Barta's bound for the XXZ model on an 11-site fragment of the simple cubic lattice

For 11 spins 1/2, H = Σ (SᵢˣSⱼˣ + SᵢʸSⱼʸ + 0.5 SᵢᶻSⱼᶻ) over 15 bonds: 1–3, 1–6, 2–3, 2–8, 3–4, 3–9, 4–10, 5–6, 5–8, 6–7, 6–9, 7–10, 8–9, 9–10, 9–11. Bound the lowest energy E with total Sᶻ = 1/2, and the step from E to the lowest energy with Sᶻ = 3/2.

Bounds are rounded outwards (lower ones down, upper ones up) unless marked “about”, and the stars' minima are rounded down. Errors and the step's range come from the printed bounds.

Rotating the sublattice {3,6,8,10,11} by π about z (Marshall) makes every exchange element −1/2, so E ≥ min Hψ/ψ for any ψ > 0 on the 462 configurations with 5 spins down. If a counts antiparallel bonds, ψ = 1 has Hψ/ψ = 1.875 − 0.75a. As a is at most 15 and averages 15×2×5×6/(11×10) = 90/11, −9.375 ≤ E ≤ −4.261.

Take ψ = tᵃ with t = 1.19. Exchanging an antiparallel bond's spins adds −½t^(the change in a) to the diagonal energy. The worst configuration at each a:
a | configurations | down spins of the worst | Hψ/ψ
15 | 1 | {3,6,8,10,11} | −1.875 − ½(4t⁻³ + 7t⁻⁴ + 2t⁻⁶ + 2t⁻⁷) ≥ −5.456
13 | 5 | {2,4,5,7,9} | −1.375 − ½(4t⁻² + 4t⁻³ + t⁻⁴ + 2t⁻⁵ + 2t⁻⁶) ≥ −4.995
12 | 11 | {1,4,7,8,9} | −1.125 − ½(2t + 5t⁻² + 4t⁻³ + t⁻⁴) ≥ −5.517
11 | 15 | {3,6,8,9,10} | −0.875 − ½(t⁴ + 4t⁻¹ + 6t⁻²) ≥ −5.677
10 | 67 | {3,4,6,8,9} | −0.625 − ½(2t² + t + 3 + 2t⁻¹ + 2t⁻²) ≥ −5.683
9 | 93 | {1,3,8,9,10} | −0.375 − ½(t³ + 2t² + 2t + 2 + 2t⁻¹) ≥ −5.665
8 | 103 | {1,8,9,10,11} | −0.125 − ½(2t³ + 4t + 2) ≥ −5.191
7 | 90 | {2,3,8,9,10} | 0.125 − ½(t⁵ + t³ + 2t² + t + 1 + t⁻¹) ≥ −4.843
6 | 57 | {1,3,6,9,11} | 0.375 − ½(2t⁴ + 4t²) ≥ −4.463
5 | 20 | {1,2,3,4,11} | 0.625 − ½(t⁵ + t⁴ + 2t³ + t²) ≥ −3.965
So E ≥ −5.683. Raising t worsens the row a = 10, and lowering it a = 11. Numerically, those values of a hold 24% and 11% of the true state's weight.

For comparison, a star of d bonds with Sᶻ = m has its lowest level at −Δ/4 − ½√((d+1)²/4 + (Δ² − 1)m²) if |m| ≤ (d − 1)/2, where Δ = 0.5 is the zz coupling. Its polarized states, at Δd/4, lie higher. H is the sum of the stars of 1, 3 and 4 bonds around {3,6,8,10,11}, with the minima −0.125 − 2/4, −0.125 − 4/4 and −0.125 − ½√(2.5² − 0.75×0.5²), so E ≥ −0.625 − 2×1.125 − 2×1.357 = −5.589.

The eigenvector certifies −4.89468 ≤ E ≤ −4.89467. Barta's and Rayleigh's bounds, each optimized, with parameters counted after symmetry and errors relative to that upper end:
  tᵃ (1 parameter): −5.681 (16%) and −4.792 (2.1%)
  a factor per bond and site (11 parameters): −5.266 (7.6%) and −4.858 (0.75%)
  + pairs at distance 2 (20 parameters): −5.059 (3.4%) and −4.8851 (0.20%)
  + all pairs (21 parameters): −5.056 (3.3%) and −4.8855 (0.19%)
Rayleigh's best t is about 1.247, and at its unrounded value Barta's bound is about −5.9.

With 4 spins down, such functions give [−4.756, −4.545]. So by them alone the step lies between −4.756 + 4.8855 = 0.1295 and −4.545 + 5.056 = 0.511. That sector's eigenvector certifies [−4.56119, −4.56118], and the two eigenvectors narrow the difference to [0.33348, 0.3335].